Ground-space overlaps and the gap of a qutrit chain with a matrix-product ground state

On an infinite chain with the states |0⟩, |1⟩, |2⟩, Ω has amplitudes ⋯A(s₁)A(s₂)⋯, where
A(0) = [[1,1], [−1,−1]]
A(1) = [[1,1], [−1,1]]
A(2) = [[1,1], [1,1]]
In H = Σhᵢ, each h projects 2 adjacent sites on the kernel of their density matrix in Ω. Bound the bulk gap Δ.

All bounds are rounded outwards (lower ones down, upper ones up). Percentages come from the printed bounds.

The entries of A(s₁)A(s₂) give the 2-site states that occur in Ω:
(1,1): 2|02⟩ + 2|12⟩ + 2|22⟩
(1,2): 2|01⟩ + 2|02⟩ + 2|11⟩ + 2|12⟩ + 2|21⟩ + 2|22⟩
(2,1): −2|02⟩ − 2|10⟩ − 2|11⟩ + 2|22⟩
(2,2): −2|01⟩ − 2|02⟩ − 2|10⟩ + 2|21⟩ + 2|22⟩
They span 4 of 9 dimensions. Products of length 2 span all 2×2 matrices and 3 sites have exactly 4 zero-energy states. So on any longer stretch those differ only by their end indices, and Ω is the infinite chain's only one.

Lower bounds. Let εₘ be the least nonzero level of m consecutive terms with open ends. Terms more than 1 apart commute, so their products are ≥ 0, and ‖h‖ ≤ 1. Squaring the block and adding its translates, as Knabe did, then gives Δ ≥ (mεₘ − 1)/(m − 1). Gosset and Mozgunov's weights j(m + 1 − j) on the terms give (35/32)(ε₅ − 1/7) at m = 5. A semidefinite program also finds a γ for which H² − γH splits into positive m-term pieces and positive distant products, so Δ ≥ γ.
m | largest matrix | εₘ ≥ | Knabe | Gosset–Mozgunov | unknowns in the program | γ | seconds
2 | 23 | 0.3370 | none | none | 8 | 0.00546 | 0.02
3 | 77 | 0.2810 | none | none | 194 | 0.228 | 0.09
4 | 239 | 0.2581 | 0.0108 | 0.0691 | 2705 | 0.2425 | 6
5 | 725 | 0.2437 | 0.0546 | 0.110 | – | not run | 0.3

The transfer map E(X) = ΣA(s)XA(s)ᵀ is [[3,3,3,3], [−1,1,−1,1], [−1,−1,1,1], [3,1,1,3]] on X₁₁,X₁₂,X₂₁,X₂₂. From (x − 2)(x − 6)(x² + 4) = 0 its top eigenvalue is λ = 6, with left eigenvector L = [[4,3], [3,6]] and right R = diag(1, 1). The next in modulus is 2, so the correlation length is 0.910.

Inner products of n-site ground states are entries of Eⁿ:
E²: [[12,12,12,24], [0,0,−4,0], [0,−4,0,0], [16,12,12,20]]
E³: [[84,60,60,132], [4,4,−4,−4], [4,−4,4,−4], [84,68,68,132]]
E⁴: [[528,384,384,768], [0,16,0,0], [0,0,16,0], [512,384,384,784]]
E⁵: [[3120,2352,2352,4656], [−16,16,−16,16], [−16,−16,16,16], [3120,2320,2320,4656]]
They fix δ = ‖G_XY G_YZ − G_XYZ‖, where G projects on the zero-energy states of adjacent stretches X, Y, Z. Following Fannes, Nachtergaele and Werner, cover the chain by blocks XY of m terms, s = |X| = |Z| sites apart. Each is at least εₘ(1 − G), and those projectors add up to an operator with gap at least 1 − 2δ. Averaging over the s placements gives Δ ≥ (s/m)εₘ(1 − 2δ):
2+1+2 sites: δ ≤ 0.593, no bound
2+2+2 sites: δ ≤ 0.245, Δ ≥ (2/3)·0.2810·0.51 ≥ 0.0955
3+2+3 sites: δ ≤ 0.237, Δ ≥ (3/4)·0.2581·0.526 ≥ 0.101
3+3+3 sites: δ ≤ 0.0653, Δ ≥ (3/5)·0.2437·0.8694 ≥ 0.127
Nachtergaele's martingale method instead sorts an excitation by the leftmost site Z at which it leaves the ground space. If YZ has n sites and m terms, X is infinite and δ√n < 1, then Δ ≥ εₘ(1 − δ√n)²/m:
∞+2+1 sites: δ ≤ 0.241, δ√3 ≤ 0.418, Δ ≥ 0.3370·0.582²/2 ≥ 0.0570
∞+3+1 sites: δ ≤ 0.0838, δ√4 ≤ 0.168, Δ ≥ 0.2810·0.832²/3 ≥ 0.0648
∞+4+1 sites: δ ≤ 0.018, δ√5 ≤ 0.041, Δ ≥ 0.2581·0.959²/4 ≥ 0.0593
∞+5+1 sites: δ ≤ 0.00773, δ√6 ≤ 0.019, Δ ≥ 0.2437·0.981²/5 ≥ 0.0469

One site has density matrix [[4,1,−2], [1,10,7], [−2,7,16]]/30. A single mode Σₓe^(ikx)(Oₓ − ⟨O⟩)Ω is orthogonal to Ω, so Δ is at most its energy f/S, where f and S are the Fourier sums over all x of ⟨O₀†HOₓ⟩ and of the connected Cₓ = ⟨O₀†Oₓ⟩:
O | ⟨O⟩ | C₀, C₁, C₂ | f | k | S | Δ ≤
|0⟩⟨0| | 2/15 | 26/225, −4/225, −2/675 | 122/945 − (4/105) cos k | π/2 | 11/90 | 244/231
|0⟩⟨1| | 1/30 | 299/900, 29/900, −1/900 | 443/945 + (19/315) cos k | 0 | 448/1125 | 1.33
|0⟩⟨2| | −1/15 | 119/225, −1/225, 2/675 | 608/945 − (4/45) cos k | 0 | 592/1125 | 1.06
|1⟩⟨0| | 1/30 | 119/900, 29/900, −1/900 | 128/945 + (1/35) cos k | 0 | 223/1125 | 0.828
|1⟩⟨1| | 1/3 | 2/9, 0, 0 | 236/945 − (1/105) cos k | 0 | 2/9 | 227/210
|1⟩⟨2| | 7/30 | 431/900, 7/300, −7/2700 | 10/27 − (3/35) cos k | 0 | 0.546 | 0.522
|2⟩⟨0| | −1/15 | 29/225, −1/225, 2/675 | 122/945 − (2/45) cos k | 0 | 142/1125 | 0.671
|2⟩⟨1| | 7/30 | 251/900, 7/300, −7/2700 | 296/945 + (2/63) cos k | 0 | 779/2250 | 0.997
|2⟩⟨2| | 8/15 | 56/225, 16/225, 8/675 | 52/189 + (4/35) cos k | 0 | 448/1125 | 575/588
Optimizing a plane wave of one tensor that replaces the A's on 1, 2, 3, 4, 5 sites (8, 24, 72, 216, 648 parameters, 1 s) gives Δ ≤ 0.257, 0.2454, 0.2451, 0.2451, 0.2451 at k = 0.

So 0.2425 ≤ Δ ≤ 0.2451, a width of 1.1% of the upper bound. Overlapping blocks reach 52% of the upper bound, and the martingale method 26%.